Bose–Hubbard model on the Shastry–Sutherland lattice at fixed chemical potential: moment bootstrap

Each site of the infinite Shastry–Sutherland lattice (a square lattice with orthogonal diagonals in every second square) holds any number of bosons, n = b†b. A site has 4 square bonds and 1 diagonal bond.
H = −Σ_square (b_i†b_j + h.c.) − 2 Σ_diagonal (b_i†b_j + h.c.) + 3 Σ n_i(n_i − 1) − (15/2) Σ n_i.
Bound e, the lowest energy per site over all particle numbers.

Bounds and proved ranges are rounded outwards (lower ends down, upper ends up). Gaps come from the rounded bounds.

For a first lower bound, dropping (b_i − b_j)†(b_i − b_j) ≥ 0 from every bond leaves 3n(n − 1) − (27/2)n on each site. For n = 0, 1, 2, … this convex function starts 0, −27/2, −21, −45/2, −18, −15/2, so e ≥ −45/2.

Trial states give the upper bounds −18.150 from a mean-field product with ⟨n⟩ = 2.54 and |⟨b⟩| = 1.52; −18.255 from a product of clusters of 4 sites.

The bootstrap works with the moments of a large periodic lattice's ground state, which stays a ground state when averaged over the space group, complex conjugation and the global phase. Let 1 be a neighbour of site 0 across a square bond and 2 be a neighbour across a diagonal bond, and average over the choices. Then
e = −(15/2)⟨n⟩ + 3⟨b†²b²⟩ − 4⟨b₀†b₁⟩ − 2⟨b₀†b₂⟩.
Minimizing this under constraints that the ground state obeys gives a lower bound. For any operators O, the matrix ⟨O†O′⟩ is positive (positivity), and ⟨[H, O]⟩ = 0 (stationarity). As no O can lower the energy, the matrix G(O, O′) = ½⟨O†[H, O′] + O′†[H, O]⟩ is positive too (stability). For example,
G(b, b) = (15/2)⟨n⟩ − 6⟨b†²b²⟩ + 4⟨b₀†b₁⟩ + 2⟨b₀†b₂⟩
G(b†, b†) = −15/2 + (9/2)⟨n⟩ + 6⟨b†²b²⟩ − 4⟨b₀†b₁⟩ − 2⟨b₀†b₂⟩
G(n, n) = 4⟨b₀†b₁⟩ + 2⟨b₀†b₂⟩
G(b², b²) = 9⟨b†²b²⟩ − 12⟨b†³b³⟩ + 8⟨b₀†²b₀b₁⟩ + 4⟨b₀†²b₀b₂⟩
G(b†b², b†b²) = (3/2)⟨b†²b²⟩ − (21/2)⟨b†³b³⟩ − 6⟨b†⁴b⁴⟩ + 8⟨b₀†²b₀b₁⟩ + 4⟨b₀†²b₀b₂⟩ + 4⟨b₀†³b₀²b₁⟩ + 2⟨b₀†³b₀²b₂⟩
G(b†², b†²) = −18 + 36⟨n⟩ + 63⟨b†²b²⟩ + 12⟨b†³b³⟩ − 16⟨b₀†b₁⟩ − 8⟨b₀†b₂⟩ − 8⟨b₀†²b₀b₁⟩ − 4⟨b₀†²b₀b₂⟩
G(b, b†b²) = (3/2)⟨b†²b²⟩ − 6⟨b†³b³⟩ + 4⟨b₀†²b₀b₁⟩ + 2⟨b₀†²b₀b₂⟩

The first rung is positivity for the operators 1, b₀², b₀³, and b, b† and n on site 0 and its 5 neighbours. Later rungs add stationarity and stability, which grow with the moments in use, and these groups of operators with their adjoints (not counting any that the first rung has):
hops (10 operators): b_i†b_j, n_j on bonds at site 0
far (22 operators): b within two steps
cubics (52 operators): b_i, n_i b_i, n_i b_j, b_i†b_j² on the hops' bonds
pairs (21 operators): b_i², b_i b_j there
quartics (31 operators): b_i†²b_i², b_i†²b_i b_j, n_i n_j there
integers: ⟨O†(n₀ − m)(n₀ − m − 1)O′⟩ is positive, for m = 0…3 and O of degree 2 or less
Each dual certificate is checked in interval arithmetic. Its residual is controlled by a priori bounds ⟨b†ᵏbᵏ⟩ ≤ 3.3, 7.4, 15, 24, … for k = 1, 2, …, which follow from G(bᵏ, bᵏ) ≥ 0.

Each row keeps the earlier constraints. Where there was a choice, the first column shows the gap that each candidate would leave, and the best was taken. Gaps to −18.255 are relative to the size of the best trial state's hopping energy, which is 13.9.
gap if added | added | moments | largest matrix | e ≥ | gap | seconds (other candidates excluded)
– | first rung | 15 | 7 | −22.688 | 32% | 0.02
– | stationarity and stability | 30 | 7 | −22.688 | 32% | 0.03
hops 5.8%, far 32%, cubics 8.9%, pairs 32%, quartics 23%, integers 31% | hops | 66 | 17 | −19.063 | 5.8% | 0.04
far 5.8%, cubics 4.0%, pairs 4.4%, quartics 3.6%, integers 5.6% | quartics | 501 | 48 | −18.751 | 3.6% | 0.3
far 3.5%, cubics 3.2%, pairs 3.6%, integers 3.5% | cubics | 1339 | 48 | −18.695 | 3.2% | 4
far 2.2%, pairs 3.2%, integers 3.2% | far | 1782 | 48 | −18.565 | 2.2% | 8
pairs 2.2%, integers 2.2% | pairs | 1782 | 48 | −18.564 | 2.2% | 7
– | integers | 1782 | 48 | −18.563 | 2.2% | 9
The last rung has 205 stationarity equations. Its gap is 4.4% without stability, 3.5% without cubics, 3.4% without quartics, 3.2% without far, 3.1% without hops, 2.3% without stationarity and still 2.2% without pairs or without integers.

Some optimal moments of the first and last rungs follow. They are uncertified, and quantities at an optimum use their unrounded values. Extremizing a moment on the last rung, with the energy held below the best trial state's, proves a range for it. A dash marks a first-rung moment that isn't in e, or a range that wasn't calculated.
moment | first rung | last rung | proved range
⟨n⟩ | 2.75 | 2.57 | 2.47 to 2.64
⟨b†²b²⟩ | 4.81 | 4.96 | 4.56 to 5.25
⟨b₀†b₁⟩ | 2.75 | 2.35 | 2.18 to 2.41
⟨b₀†b₂⟩ | 2.750 | 2.384 | –
⟨n₀n₁⟩ | – | 6.476 | –
⟨b†³b³⟩ | – | 6.846 | –
At the last optimum, G(b, b†b²)² ≤ G(b, b) G(b†b², b†b²) reads 2.21² ≤ 3.69 × 10.0. The density is strictly between 2 and 3, which excludes a Mott insulator of integer filling. In all, −18.563 ≤ e ≤ −18.255. Fitted to the last rung's moments, the operator A ≈ b₀ + 0.44n₀b₀ − 0.33 Σ_square b_j − 0.58 Σ_diagonal b_j + 0.03n₀ Σ_square b_j + 0.03n₀ Σ_diagonal b_j − 0.035 Σ_square n_j b_j − 0.073 Σ_diagonal n_j b_j has ⟨A†A⟩ = 0.0014 before rounding, against 2.6 for its first term alone, so its square is a nearly tight constraint.

With stationarity, stability, hops, quartics and cubics added, at other chemical potentials:
coefficient of Σ n | e ≥ | trial state's e | ⟨n⟩
−9/2 | −11.76 | −11.36 | 1.89 to 2.15
−6 | −15.03 | −14.61 | 2.15 to 2.41
−9 | −22.75 | −22.26 | 2.67 to 2.92
−21/2 | −27.18 | −26.70 | 2.93 to 3.18